Using the spin of an open shell in a 2-RDM bound: 7 electrons in 6 orbitals of AsO at 1.58 Å

AsO, with its nuclei 1.58 Å apart along z. We keep 7 electrons in 6 localized ROHF/def2-TZVP orbitals of the doublet, and freeze the other 34. Filled in the mean field: 1 = s(As), 2 = πx(As–O), 3 = σ(As–O). Half filled: 4 = πx*(As–O). Empty: 5 = πy*(As–O), 6 = σ*(As–O).

H = Σ h_pq E_pq + ½ Σ (pq|rs)(E_pq E_rs − δ_qr E_ps), where E_pq = a_p†a_q + b_p†b_q, and a and b annihilate up and down electrons. Our bounds are for this finite model, defined by these rounded integrals, with h_pq = h_qp, (pq|rs) = (qp|rs) = (rs|pq) and all others zero. All energies are in millihartree.
h11 = −2657, h22 = −3169, h33 = −4049, h44 = −2303, h55 = −2518, h66 = −2461, h13 = −175, h16 = −230, h24 = 222, h36 = 348
(11|11) = 480, (11|22) = 270, (11|33) = 319, (11|44) = 385, (11|55) = 364, (11|66) = 348, (22|22) = 635, (22|33) = 630, (22|44) = 331, (22|55) = 378, (22|66) = 445, (33|33) = 836, (33|44) = 355, (33|55) = 420, (33|66) = 540, (44|44) = 372, (44|55) = 333, (44|66) = 339, (55|55) = 384, (55|66) = 368, (66|66) = 427
(12|12) = 10, (13|13) = 9, (14|14) = 78, (15|15) = 65, (16|16) = 45, (23|23) = 77, (24|24) = 68, (25|25) = 10, (26|26) = 24, (34|34) = 9, (35|35) = 16, (36|36) = 122, (45|45) = 18, (46|46) = 18, (56|56) = 24
(11|13) = −5, (11|16) = −27, (11|24) = 48, (11|36) = 44, (22|13) = 10, (22|16) = 59, (22|24) = −127, (22|36) = −136, (33|13) = 19, (33|16) = 77, (33|24) = −99, (33|36) = −166, (44|13) = 4, (44|16) = 8, (44|24) = 18, (44|36) = 5, (55|13) = 6, (55|16) = 23, (55|24) = −17, (55|36) = −26, (66|13) = 9, (66|16) = 33, (66|24) = −37, (66|36) = −66
(12|14) = 26, (12|23) = 7, (12|26) = 8, (12|34) = 2, (12|46) = 6, (13|16) = 17, (13|24) = 3, (13|36) = 10, (14|23) = 18, (14|26) = 12, (14|34) = 1, (14|46) = 10, (15|35) = 2, (15|56) = 15, (16|24) = −12, (16|36) = −13, (23|26) = −15, (23|34) = −15, (23|46) = 24, (24|36) = 68, (25|45) = 2, (26|34) = 13, (26|46) = 2, (34|46) = 1, (35|56) = −3

How cheaply can we narrow the window on the energy E of the lowest doublet, and how much comes from its spin alone? The variational 2-RDM (two-electron reduced density matrix) lower bound, or bootstrap, is a semidefinite program. Its unknowns are the one- and two-body moments (expectation values), and it minimizes ⟨H⟩ under conditions that the true state meets. The moments that it finds, the minimizer, need not be those of any state. They can be taken real, and averaged over spin rotations and the changes of orbitals' signs that leave H unchanged. For an open shell, averaging over rotations makes the program smaller but the bound weaker. We start with the sum rules ⟨N⟩ = 7, ⟨E_pq N⟩ = 7⟨E_pq⟩ and ⟨S²⟩ = ¾, and with ⟨O†O⟩ ≥ 0 for every O that removes two electrons (the P condition), adds two (Q) or moves one (G). Our plan from the start is to take the state with Sz = S in place of the average over rotations. In the first step we compare that with some cheap conditions, and then we set a target for the gap. At each later step we try further conditions, going on to larger ones, up to a limit, if none gains much. We shortlist them by their results, and from that list keep the cheapest that meets the target, or else the cheapest that gains at least half as much as the best.

For orbital 1, say, α1 = a1†a1, β1 = b1†b1, α1′ = 1 − α1, n1 = E11, m1 = 2 − n1, q1 = n1 − 1, S1 is its spin, and z1 and s1 project on zero and single occupation. A configuration lists the number of electrons in each orbital. The upper bound comes from a trial state, here the lowest doublet eigenvector, at −13454.00. Its main configurations, with their weights rounded down, are 222010 89.4%, 212110 6.6%, 202210 1.5%, 211111 0.95%, 022210 0.53%, 112111 0.34%. Numbers are computed in floating point unless they are called proved. Proved bounds are rounded outwards. Unproved energies and gains can be off by 1 in their last digit, as we round them so that they add up. Working uses the printed numbers, an expectation value given without working uses the unrounded moments, and a 0 may be a small number rounded.

Step 1. P, Q and G give −13462.49, which leaves a gap of 8.49. We show a few of the moments, rounded, in units of 10⁻⁴. We mostly pick ones that differ a lot from the trial state's, or that a test below depends on.
moment | meaning | trial state | minimizer
m2 | holes in πx(As–O) | 1119 | 841
q5 | excess electrons in πy*(As–O) | 0 | −4096
s5 | πy*(As–O) singly occupied | 10000 | 5802
q5n6 | excess electrons in πy*(As–O) times electrons in σ*(As–O) | 0 | 181
S2·S5 | spin correlation of πx(As–O) and πy*(As–O) | −63 | −253
E51² | a pair from s(As) to πy*(As–O) | 0 | −980
E63² | a pair from σ(As–O) to σ*(As–O) | −1005 | −1284
Against the trial state, the minimizer changes the terms of H that move no electrons by −18.2. Among the others, it saves most on moving a pair from s(As) to πy*(As–O) (−6.4), then a pair from σ(As–O) to σ*(As–O) (−3.4), then an electron from s(As) to σ*(As–O) (−2.0).

In this step we search separately for inequalities that involve the total spin, and reserve up to two numbered tests for them, even if other kinds of test promise more. To find the other numbered tests, we scan thousands of simple inequalities and equations at the minimizer, and pick a few that it breaks, favouring short ones with a large estimated gain. For contrast, we sometimes add one that it meets.

(1) While πx(As–O) holds one electron, the other orbitals have spin 0 or 1, to make ½ in all. Then S2·S = ½(S² + S2² − (S − S2)²) is ¾ or −¼. So S2·S ≥ −¼ s2.
⟨S2·S⟩ = ⟨¾ s2 + S1·S2 + S2·S3 + S2·S4 + S2·S5 + S2·S6⟩ = ¾(545) + (−2) + (−31) + (−408) + (−253) + 5 ≈ −280
⟨¼ s2 + S2·S⟩ = ¼(545) + (−280) ≈ −144, which is impossible. The trial state gives 141. Mixing in 144/285 ≈ 51% of the trial state would repair it, so alone it can close at most that much of the gap.

(2) W = 8 S2·S4 + 3 S2·S5 vanishes unless πx(As–O) has an unpaired electron. If only orbital 4 has one too, W ≥ −6, and if only 5 has, W ≥ −9/4. If both have, W is 11/4 in the quartet and −25/4 or ¾ in the doublets. So W ≥ −(25/4) s2.
⟨(25/4) s2 + 8 S2·S4 + 3 S2·S5⟩ = (25/4)(545) + 8(−408) + 3(−253) ≈ −617, which is impossible. The trial state gives 117. So alone it can close at most 617/734 ≈ 84% of the gap.

(3) An orbital that is empty or doubly occupied acts as a spin ½ (Anderson's pseudospin), which adding a pair flips. W = ¼[(n5 − 1)(n6 − 1) + (E56² + E65²)] is a product of the pseudospins of πy*(As–O) and σ*(As–O). It is ¼ or −¾ if neither is singly occupied, and otherwise 0. So W ≤ ¼(1 − s5).
⟨¼(1 − s5) − W⟩ = ⟨¼ + ¼ q5 − ¼ s5 − ¼ q5n6 − ½ E65²⟩ = 2500 + ¼(−4096) − ¼(5802) − ¼(181) − ½(49) ≈ −44, which is impossible. The trial state gives 0.

Erdahl's T1 condition is ⟨O†O + OO†⟩ ≥ 0 for any sum O of products of three annihilators. The three-body terms cancel. T2 is like T1, but for products of a creator followed by two annihilators. T2′ extends T2 by letting each of its two squares add its own single annihilators, on any of the same orbitals, to O. Braces limit O to some orbitals. Three sets in braces give the orbitals for each of O's three factors. Doublet or quartet limits O to that spin. We can ask that a few orbitals have a positive reduced density matrix, with only the electron numbers and spins that the other orbitals can complete. Its higher moments are new unknowns, shared with any other condition on those orbitals.
A condition's cost is its number of Lagrange multipliers: one for an equation or inequality, and r(r + 1)/2 for each spin block with r rows, which makes 2034 for P, Q and G. Its least eigenvalue is that of its matrix at the current minimizer, in the moments' units, with a row for each distinct product of operators. Its gain is the rise in the bound when we add it and solve again. A density matrix has a row for each allowed state. Higher moments are chosen to make the least eigenvalue as large as possible, even where kept conditions share them.
Instead of averaging over rotations, we can take the member |ψ⟩ of the multiplet with Sz = S. Its up and down moments are then separate unknowns, the sum rules say that N↑ − 4, N↓ − 3 and S₊ = Σ a_p†b_p annihilate it, and each block has one change in Sz instead of one spin.
To search for good orbitals for a type of condition, we estimate the gains of many choices, solve with up to three of the most promising, and list the best. Other candidates may just take the orbitals of a numbered test. In all we solve with 18 conditions, and list 11.
condition | cost | least eigenvalue | gain
(3) alone | 1 | – | 0.10
(1) alone | 1 | – | 0.13
(2) alone | 1 | – | 0.19
(1) for every choice of orbitals | 6 | – | 0.38
density matrix of {5,6} | 15 | −22 | 0.12
T2′ on {5,6} | 81 | −47 | 0.06
(2) for every choice of orbitals | 120 | – | 0.23
quartet T2 on {1,2,3,6}†{1,6}{2,3,4,6} | 406 | −48 | 1.44
T2 on {1,6}†{1,3,5}{1,5,6} | 484 | −65 | 1.21
T1 on {1,2,3,4,6} | 875 | −85 | 1.90
P, Q and G for Sz = S | 5772 | – | 4.31
Taking Sz = S gains most in this table, but we put a low cap on the others' cost. Adding all of T1 instead would gain 3.38 at a cost of 2695. As planned, we take Sz = S from now on, and the gap falls to 4.18. We set a target of 0.5.

Step 2.
moment | meaning | trial state | minimizer
q5 | excess electrons in πy*(As–O) | 0 | −3285
s5 | πy*(As–O) singly occupied | 10000 | 6629
z1 | s(As) empty | 63 | 98
α4 − β4 | spin density of πx*(As–O) | 85 | 3463
α5 − β5 | spin density of πy*(As–O) | 9982 | 6575

(4) This tests the amplitude for moving an electron from s(As) to σ*(As–O) with the T2 operators u = a1†b1a6, v = b2†b1b4 and w = α5b1, writing (u,v) for ⟨u†v + vu†⟩.
(u,u) = ⟨α1′β1α6 + α1β1′α6′⟩ = ⟨β1′ − α1′β1′ + α1′α6 − β1′α6⟩ = 115 − 98 + 57 − 65 = 9
(v,v) = ⟨β1β2′β4 + β1′β2β4′⟩ = ⟨β1′ − β1′β2′ − β1′β4 + β2′β4⟩ = 115 − 64 − 84 + 386 = 353
(w,w) = ⟨β1α5 + β1′α5⟩ = ⟨α5⟩ = 6645
(u,v) = ⟨a6†b2†b4a1⟩ = −40
(u,w) = ⟨−a6†a1α5⟩ = −289
(v,w) = ⟨−b4†b2α5⟩ = −879
For O = 13u + 4v + w, (O,O) = 169(9) + 16(353) + 6645 + 104(−40) + 26(−289) + 8(−879) = −4892, which is impossible. The trial state gives 4327.

(5) In a doublet, the spins of πx*(As–O) and πy*(As–O) are correlated equally along every axis, since S4·S5 − 3 S4z S5z has spin 2, which can't couple ½ to ½.
⟨S4·S5 − 3 S4z S5z⟩ = ⟨−½ α4α5 + ½ β4α5 + ½ α4β5 − a4†b5†b4a5 − ½ β4β5⟩ = −½(512) + ½(399) + ½(63) − (−26) − ½(44) = −21, which is impossible.

(6) X = α5 + β5 − α1′ takes integer values, so X(X − 1) ≥ 0.
⟨½X(X − 1)⟩ = ⟨α1′ − α1′α5 − α1′β5 + α5β5⟩ = 113 − 109 − 62 + 43 = −15, which is impossible. The trial state gives 0.

Spin-resolved P, Q and G count only the part of O|ψ⟩ whose spin equals its Sz = M ≥ 0. With O′ = [S₊, O] and O″ = [S₊, O′], its squared norm is ⟨O†O⟩ − ⟨O′†O′⟩/(2M + 2) + ⟨O″†O″⟩/(2(2M + 2)(2M + 3)). The quadrupole sum rules say that all two-body operators of spin 2 have zero expectation in a doublet.
We solve with 21 conditions, and list 12. From a long list like this one we also drop some at random, but never the best of all.
condition | cost | least eigenvalue | gain
density matrix of {1,5} | 26 | – | 0.06
(6) for every choice of orbitals | 30 | – | 0.05
quadrupole sum rules | 120 | – | 0.28
T2′ on {1,3} | 216 | −10 | 0.04
spin-resolved Q | 786 | −25 | 0.12
spin-resolved P | 786 | −21 | 0.04
T2 on {1,2,5}†{1}{4,5,6} | 846 | −28 | 0.17
density matrices of {1,2,4}, {1,3,4}, {1,3,6} and {1,5,6} | 872 | – | 1.41
T1 on {2,4,6}{2,4,6}{1,3,4,6} | 1178 | −46 | 0.70
T1 on {1,2,3,4,6} | 2660 | −47 | 1.37
T2′ on {1,2}†{1,2,4}{1,2,4,6} | 2706 | −36 | 0.47
spin-resolved G | 3294 | −31 | 0.42
We keep the density matrices of {1,2,4}, {1,3,4}, {1,3,6} and {1,5,6}, and the gap falls to 2.77.

Step 3. The unit is now 10⁻⁵.
moment | meaning | trial state | minimizer
s5 | πy*(As–O) singly occupied | 100000 | 70420
n4n6 | electrons in πx*(As–O) times electrons in σ*(As–O) | 1461 | 2626
α4 − β4 | spin density of πx*(As–O) | 845 | 29993
α5 − β5 | spin density of πy*(As–O) | 99815 | 70136
E51² | a pair from s(As) to πy*(As–O) | 0 | −5857

(7) The spin of πx*(As–O) can couple to σ(As–O) only while that holds one electron, and S3·S4 is −¾ in a singlet and ¼ in a triplet. So S3·S4 ≤ ¼ s3.
⟨¼ s3 − S3·S4⟩ = ¼(936) − 193 = 41, so it holds. The trial state gives 113.

(8) In a doublet, the spins of s(As) and σ*(As–O) are correlated equally along every axis, since 3 S1z S6z − S1·S6 has spin 2, which can't couple ½ to ½.
⟨3 S1z S6z − S1·S6⟩ = ⟨−½ α1′α6 + ½ β1′α6 + ½ α1′β6 + a1†b6†b1a6 − ½ β1′β6⟩ = −½(505) + ½(437) + ½(248) + 78 − ½(432) = −48, which is impossible.

(9) This tests the amplitude for moving an electron from πx(As–O) to πx*(As–O) with the T2 operators u = b4†a3a6, v = b2†a1a3, w = b1†a2a6 and x = b4†a1a3.
(u,u) = ⟨α3β4′α6 + α3′β4α6′⟩ = ⟨α6 + α3′β4 − α3′α6 − β4α6⟩ = 14
(v,v) = ⟨α1β2′α3 + α1′β2α3′⟩ = ⟨β2′ − α1′β2′ + α1′α3′ − β2′α3′⟩ = 3535
(w,w) = ⟨β1′α2α6 + β1α2′α6′⟩ = ⟨α2′ − β1′α2′ + β1′α6 − α2′α6⟩ = 4271
(x,x) = ⟨α1α3β4′ + α1′α3′β4⟩ = ⟨1 − α1′ − α3′ − β4 + α1′α3′ + α1′β4 + α3′β4⟩ = 94784
(u,v) = ⟨a6†b2†b4a1⟩ = −369
(u,w) = ⟨−a2†b4†b1a3⟩ = 400
(u,x) = ⟨−a6†a1 + a6†a1α3′ + a6†a1β4⟩ = −2098
(v,w) = 0
(v,x) = ⟨−b4†b2 + b4†b2α1′ + b4†b2α3′⟩ = −10931
(w,x) = 0
For O = 19u + 5v − 2w + x, (O,O) = 361(14) + 25(3535) + 4(4271) + 94784 + 190(−369) − 76(400) + 38(−2098) − 20(0) + 10(−10931) − 4(0) = −84247, which is impossible. The trial state gives 62371. So alone it can close at most 84247/146618 ≈ 57% of the gap.

We solve with 13 conditions, and list 10.
condition | cost | least eigenvalue | gain
(9) alone | 1 | – | 0.04
(7) alone | 1 | – | 0.00
quadrupole sum rules | 120 | – | 0.18
T2′ on {1,3,6}†{2,4}{2,4} | 662 | −126 | 0.04
spin-resolved Q | 786 | −201 | 0.08
spin-resolved P | 786 | −71 | 0.01
T2 on {3,4,6} | 1422 | −46 | 0.01
T2 on {1,2,4}†{1,6}{2,3} | 1488 | −219 | 0.12
T1 on {1,2,3,4,6} | 2660 | −391 | 0.76
spin-resolved G | 3294 | −205 | 0.27
We keep T1 on {1,2,3,4,6}, and the gap falls to 2.01.

Step 4. The unit is now 10⁻⁴.
moment | meaning | trial state | minimizer
s5 | πy*(As–O) singly occupied | 10000 | 7335
z3 | σ(As–O) empty | 28 | 34
α4 − β4 | spin density of πx*(As–O) | 85 | 2710
α5 − β5 | spin density of πy*(As–O) | 9982 | 7304
E51² | a pair from s(As) to πy*(As–O) | 0 | −508
Against the trial state, the minimizer changes the terms of H that move no electrons by −14.03. Among the others, it saves most on moving a pair from s(As) to πy*(As–O) (−3.31), then a pair from σ(As–O) to σ*(As–O) (−1.24).

(10) This tests the amplitude for moving two electrons from σ(As–O) and πx*(As–O) to πx(As–O) and σ*(As–O) with the T2 operators u = a3†b3b6, v = a1†b3b6, w = a2†b3b4 and x = a3†b1b6.
(u,u) = ⟨α3′β3β6 + α3β3′β6′⟩ = ⟨β3′ − α3′β3′ + α3′β6 − β3′β6⟩ = 5
(v,v) = ⟨α1′β3β6 + α1β3′β6′⟩ = ⟨β3′ − α1′β3′ + α1′β6 − β3′β6⟩ = 17
(w,w) = ⟨α2′β3β4 + α2β3′β4′⟩ = ⟨β3′ − α2′β3′ + α2′β4 − β3′β4⟩ = 162
(x,x) = ⟨β1α3′β6 + β1′α3β6′⟩ = ⟨β1′ − β1′α3′ − β1′β6 + α3′β6⟩ = 90
(u,v) = ⟨a3†a1β3′ − a3†a1β6⟩ = −2
(u,w) = ⟨−a2†b6†b4a3⟩ = 25
(u,x) = ⟨−b3†b1 + b3†b1α3′ + b3†b1β6⟩ = −5
(v,w) = ⟨−a2†b6†b4a1⟩ = 16
(v,x) = ⟨−a3†b3†b1a1⟩ = −24
(w,x) = 0
For O = 5u + 3v − w + x, (O,O) = 25(5) + 9(17) + 162 + 90 + 30(−2) − 10(25) + 10(−5) − 6(16) + 6(−24) − 2(0) = −70, which is impossible. The trial state gives 71.

(11) The spin of σ(As–O) can't pair fully with πx(As–O) and σ*(As–O) at once. They have spin j ≤ 1, and its product with a spin ½ is at least −(j + 1)/2. So S3·(S2 + S6) ≥ −s3.
⟨s3 + S2·S3 + S3·S6⟩ = 94 + (−24) + (−62) = 8, so it holds. The trial state gives 16.6.

We solve with 18 conditions, and list 12.
condition | cost | least eigenvalue | gain
(11) alone | 1 | – | 0.00
(10) with any coefficients | 10 | −1.9 | 0.03
quadrupole sum rules | 120 | – | 0.14
spin-resolved Q | 786 | −6.3 | 0.03
spin-resolved P | 786 | −1.1 | 0.01
density matrices of {1,2,3}, {1,2,5}, {1,2,6} and {1,3,5} | 872 | – | 0.17
T2 on {1,2,3}†{1,3}{4,6} | 1488 | −2.4 | 0.04
T1 on {2,4}{1,2,5,6}{1,4,5,6} | 1812 | −8.1 | 0.04
T2′ on {1,2,3} | 1896 | 5.6 | 0.00
spin-resolved G | 3294 | −13 | 0.16
all of T1 | 8610 | −15 | 0.23
T2 on {1,2,3,4}†{1,2,3,4}{1,2,4,6} | 19196 | −19 | 0.59
We keep T2 on {1,2,3,4}†{1,2,3,4}{1,2,4,6}, and the gap falls to 1.42.

Step 5.
moment | meaning | trial state | minimizer
q5 | excess electrons in πy*(As–O) | 0 | −2038
s5 | πy*(As–O) singly occupied | 10000 | 7922
α4 − β4 | spin density of πx*(As–O) | 85 | 2161
α5 − β5 | spin density of πy*(As–O) | 9982 | 7884
E51² | a pair from s(As) to πy*(As–O) | 0 | −401

We solve with 10 conditions, and list 9.
condition | cost | least eigenvalue | gain
quadrupole sum rules | 120 | – | 0.10
spin-resolved P | 786 | −0.87 | 0.01
spin-resolved Q | 786 | −7.1 | 0.03
density matrices of {1,2,3}, {1,2,5}, {1,2,6} and {1,3,5} | 872 | – | 0.09
spin-resolved G | 3294 | −9.4 | 0.10
T2′ on {1,2,3,4,5,6}†{1,6}{3,6} | 5598 | −1.2 | 0.00
T2 on {1,3,5,6} | 8432 | −7.5 | 0.08
all of T1 | 8610 | −13 | 0.13
T2 on {1,2,3,4,6} | 33350 | −11 | 0.63
We keep T2 on {1,2,3,4,6}, and the gap falls to 0.79.

Step 6.
moment | meaning | trial state | minimizer
q5 | excess electrons in πy*(As–O) | 0 | −1617
s5 | πy*(As–O) singly occupied | 10000 | 8353
α4 − β4 | spin density of πx*(As–O) | 85 | 1743
α5 − β5 | spin density of πy*(As–O) | 9982 | 8319
E51² | a pair from s(As) to πy*(As–O) | 0 | −308

(12) In a doublet, the spins of s(As) and πx*(As–O) are correlated equally along every axis, since S1·S4 − 3 S1z S4z has spin 2, which can't couple ½ to ½.
⟨S1·S4 − 3 S1z S4z⟩ = ⟨½ α1′α4 − ½ β1′α4 − ½ α1′β4 − a1†b4†b1a4 + ½ β1′β4⟩ = ½(79) − ½(77) − ½(59) − 7 + ½(65) = −3, which is impossible.

condition | cost | least eigenvalue | gain
quadrupole sum rules | 120 | – | 0.11
spin-resolved Q | 786 | −5.2 | 0.04
spin-resolved P | 786 | −0.35 | 0.01
spin-resolved G | 3294 | −4.1 | 0.04
T2 on {1,3,5,6} | 8432 | −5.0 | 0.05
all of T1 | 8610 | −6.2 | 0.07
T2′ on {1,2,3,4,6}†{1,2,3,4}{1,2,3,4,6} | 35130 | −7.1 | 0.39
We keep T2′ on {1,2,3,4,6}†{1,2,3,4}{1,2,3,4,6}, and the gap falls to 0.40.

That meets the target. All three spin-resolved conditions and the quadrupole sum rules, in place of our additions, would leave 3.55. Leaving out each addition in turn would lose 0.08, 0.00, 0.00, 0.00 and 0.39. So T2 on {1,2,3,4,6}, the costliest that the target can spare, could now be dropped, which would save 33350 and leave a gap of 0.40. For comparison, P, Q and G for Sz = S would leave 2.32 with all of T1 at a cost of 8610, or 0.05 with all of T2′ at a cost of 109632.

For the conditions that we kept, the Lagrange multipliers write H as a constant plus terms with nonnegative expectation values (a sum-of-squares certificate, too long to print). Rounding them and the trial state, checking in exact arithmetic and rounding the result outwards proves −13454.41 ≤ E ≤ −13454.00.
Evaluating the certificate in the trial state shows where the remaining gap is, rounded so as to add up: 0.01 in P, 0.03 in Q, 0.03 in G, 0.04 in the density matrices of {1,2,4}, {1,3,4}, {1,3,6} and {1,5,6}, 0.01 in T2 on {1,2,3,4,6} and 0.28 in T2′ on {1,2,3,4,6}†{1,2,3,4}{1,2,3,4,6}. The other conditions have under 0.01 each.